Handy–Bessis bounds for a superconducting island with Josephson energy −25 cos φ + 0.2 cos 2φ + 2 sin 2φ

A superconducting island has H = 4n² + V in units of its charging energy e²/2C, with V = −25 cos φ + 0.2 cos 2φ + 2 sin 2φ. The phase φ has period 2π, and n = −i d/dφ counts Cooper pairs, with no cut-off. V has a local minimum of −25.1 at φ ≈ −0.158; a local maximum of 25.5 at φ ≈ −2.99. Bound the lowest level, E₀.

Bounds, including derived ones, are rounded outwards (lower ones down, upper ones up). Widths come from the printed numbers.

The lowest state has no node, so cₜ = ∫ψ cos tφ dφ and sₜ = ∫ψ sin tφ dφ are the moments of a positive measure. For a test function h, (H − E)h = R with
  R = −4h″ + (−25 cos φ + 0.2 cos 2φ + 2 sin 2φ − E)h.
At E = E₀, ∫Rψ dφ = 0. Taking h = cos tφ and sin tφ gives
  0.1cₜ₊₂ − 12.5cₜ₊₁ + [4t² − E]cₜ − 12.5cₜ₋₁ + 0.1cₜ₋₂ + sₜ₊₂ − sₜ₋₂ = 0
  −cₜ₊₂ + cₜ₋₂ + 0.1sₜ₊₂ − 12.5sₜ₊₁ + [4t² − E]sₜ − 12.5sₜ₋₁ + 0.1sₜ₋₂ = 0
With c₀ = 1, in terms of E, c₁, s₁ and c₂,
  s₂ = 0.5E + 12.5c₁ − 0.1c₂
  s₃ = (2500 + 125E + 2285c₁ + 200Ec₁ − 278s₁ + 20Es₁ + 2475c₂)/202
  c₃ = (125 − 625E − 15566c₁ + 10Ec₁ + 380s₁ − 100Es₁ + 250c₂)/101
  s₄ = (620960 − 1563035E + 1010E² − 38780875c₁ + 75250Ec₁ + 940500s₁ − 247500Es₁ + 614407c₂ + 19998Ec₂)/20402
  c₄ = (−1536876 − 75450E − 5050E² − 1341250c₁ − 250000Ec₁ + 95000s₁ − 25000Es₁ − 1547945c₂ + 2020Ec₂)/10201

Their Toeplitz matrix must be positive. Where that fails, some h has R > 0, which the integral above forbids at E₀. At E = −20,
  h = 2.1 + 0.2 sin φ + cos 2φ − 0.3 sin 2φ
  h″ = −0.2 sin φ − 4 cos 2φ + 1.2 sin 2φ
  R = 41.8 − 64.8 cos φ + 8.53 sin φ + 36.42 cos 2φ − 9.1 sin 2φ − 12.7 cos 3φ + 3.77 sin 3φ + 0.4 cos 4φ + 0.97 sin 4φ
R is positive, with minimum 0.64 at φ ≈ −0.167. As h > 0 too, the local energy E + R/h exceeds E, and E₀ > −20 (Barta).
At E = −18.3,
  h = 45.5 + 59 cos φ − 5.2 sin φ + 26 cos 2φ − 6 sin 2φ + 5 cos 3φ − 2 sin 3φ + cos 4φ − sin 4φ
  h″ = −59 cos φ + 5.2 sin φ − 104 cos 2φ + 24 sin 2φ − 45 cos 3φ + 18 sin 3φ − 16 cos 4φ + 16 sin 4φ
  R = 91.75 − 147.6 cos φ + 13.36 sin φ + 100 cos 2φ − 25.9 sin 2φ − 54.9 cos 3φ + 37.38 sin 3φ + 28.4 cos 4φ − 31.9 sin 4φ − 10 cos 5φ + 17.3 sin 5φ + 1.1 cos 6φ + 0.9 sin 6φ
R is positive, with minimum 1.2 at φ ≈ −1.18. Also h > 0, so E₀ > −18.3.
At E = −13,
  h = −0.3 − 2 cos φ − cos 2φ + 0.2 sin 2φ
  h″ = 2 cos φ + 4 cos 2φ − 0.8 sin 2φ
  R = 21.2 − 14.2 cos φ − 4.5 sin φ − 4.06 cos 2φ + 5.2 sin 2φ + 12.3 cos 3φ − 4.5 sin 3φ − 0.3 cos 4φ − 0.98 sin 4φ
R is positive, with minimum 1.6 at φ ≈ 0.760. Here h changes sign at φ ≈ −1.32 and 1.25. Kept only where h < 0, so that hR < 0, the test function is a trial state of energy below E, so E₀ < −13.
At E = −18.1,
  h = −47.7 − 77 cos φ + 5.2 sin φ − 28 cos 2φ + 7.8 sin 2φ − 7 cos 3φ + 2 sin 3φ − cos 4φ + 1.4 sin 4φ
  h″ = 77 cos φ − 5.2 sin φ + 112 cos 2φ − 31.2 sin 2φ + 63 cos 3φ − 18 sin 3φ + 16 cos 4φ − 22.4 sin 4φ
  R = 104.13 − 160.4 cos φ − 52.9 sin φ + 86.96 cos 2φ + 81.72 sin 2φ − 29.1 cos 3φ − 83.28 sin 3φ − 5.2 cos 4φ + 62.72 sin 4φ + 9.8 cos 5φ − 24.3 sin 5φ − 1.5 cos 6φ − 0.86 sin 6φ
R is positive, with minimum 0.79 at φ ≈ −0.580. Here h changes sign at φ ≈ −2.12 and 2.35, so E₀ < −18.1.
The table has the best bounds found as more moments are used, each with an exactly checked h. Diagonalization guides the search for E. The interval's width is relative to the first excitation energy, E₁ − E₀ ≈ 13.1.

moments up to | matrix size | E₀ | width | seconds
harmonic 2 | 3 | [−25.2, 25.7] | 3.9 | 0.02
harmonic 4 | 5 | [−19.7, −14.7] | 0.38 | 0.02
harmonic 6 | 7 | [−18.27, −18.12] | 0.011 | 0.03
harmonic 8 | 9 | [−18.1988, −18.1968] | 1.5×10⁻⁴ | 0.04
harmonic 10 | 11 | [−18.197796, −18.197781] | 1.1×10⁻⁶ | 0.06
harmonic 12 | 13 | [−18.1977882, −18.1977880] | 1.5×10⁻⁸ | 0.09

Let E* be the lowest level for V = −12.5 cos φ + 0.2 cos 2φ + 2 sin 2φ. With test functions h,
  R = −4h″ + (−12.5 cos φ + 0.2 cos 2φ + 2 sin 2φ − E)h
  0.1cₜ₊₂ − 6.25cₜ₊₁ + [4t² − E]cₜ − 6.25cₜ₋₁ + 0.1cₜ₋₂ + sₜ₊₂ − sₜ₋₂ = 0
  −cₜ₊₂ + cₜ₋₂ + 0.1sₜ₊₂ − 6.25sₜ₊₁ + [4t² − E]sₜ − 6.25sₜ₋₁ + 0.1sₜ₋₂ = 0
  s₂ = 0.5E + 6.25c₁ − 0.1c₂
  s₃ = (5000 + 250E − 235c₁ + 800Ec₁ − 1112s₁ + 80Es₁ + 4950c₂)/808
  c₃ = (250 − 1250E − 15389c₁ + 40Ec₁ + 1520s₁ − 400Es₁ + 500c₂)/404
At E = −9,
  h = 3.6 + 2 cos φ + cos 2φ − 0.7 sin 2φ
  h″ = −2 cos φ − 4 cos 2φ + 2.8 sin 2φ
  R = 19.3 − 25.05 cos φ + 6.375 sin φ + 13.22 cos 2φ − 10.3 sin 2φ − 6.05 cos 3φ + 6.375 sin 3φ + 0.8 cos 4φ + 0.93 sin 4φ
R is positive, with minimum 0.86 at φ ≈ −0.270. Also h > 0, so E* > −9.
At E = −6,
  h = −1.3 − 3 cos φ − cos 2φ + 0.5 sin 2φ
  h″ = 3 cos φ + 4 cos 2φ − 2 sin 2φ
  R = 11.35 − 7.8 cos φ − 6.125 sin φ − 3.51 cos 2φ + 8.4 sin 2φ + 5.95 cos 3φ − 6.125 sin 3φ − 0.6 cos 4φ − 0.95 sin 4φ
R is positive, with minimum 0.40 at φ ≈ 0.539. Here h changes sign at φ ≈ −1.65 and 1.75, so E* < −6.
Moments up to harmonic 12 put E* in [−7.8396362, −7.8396361], and E* − E₀ in [10.3581518, 10.3581521].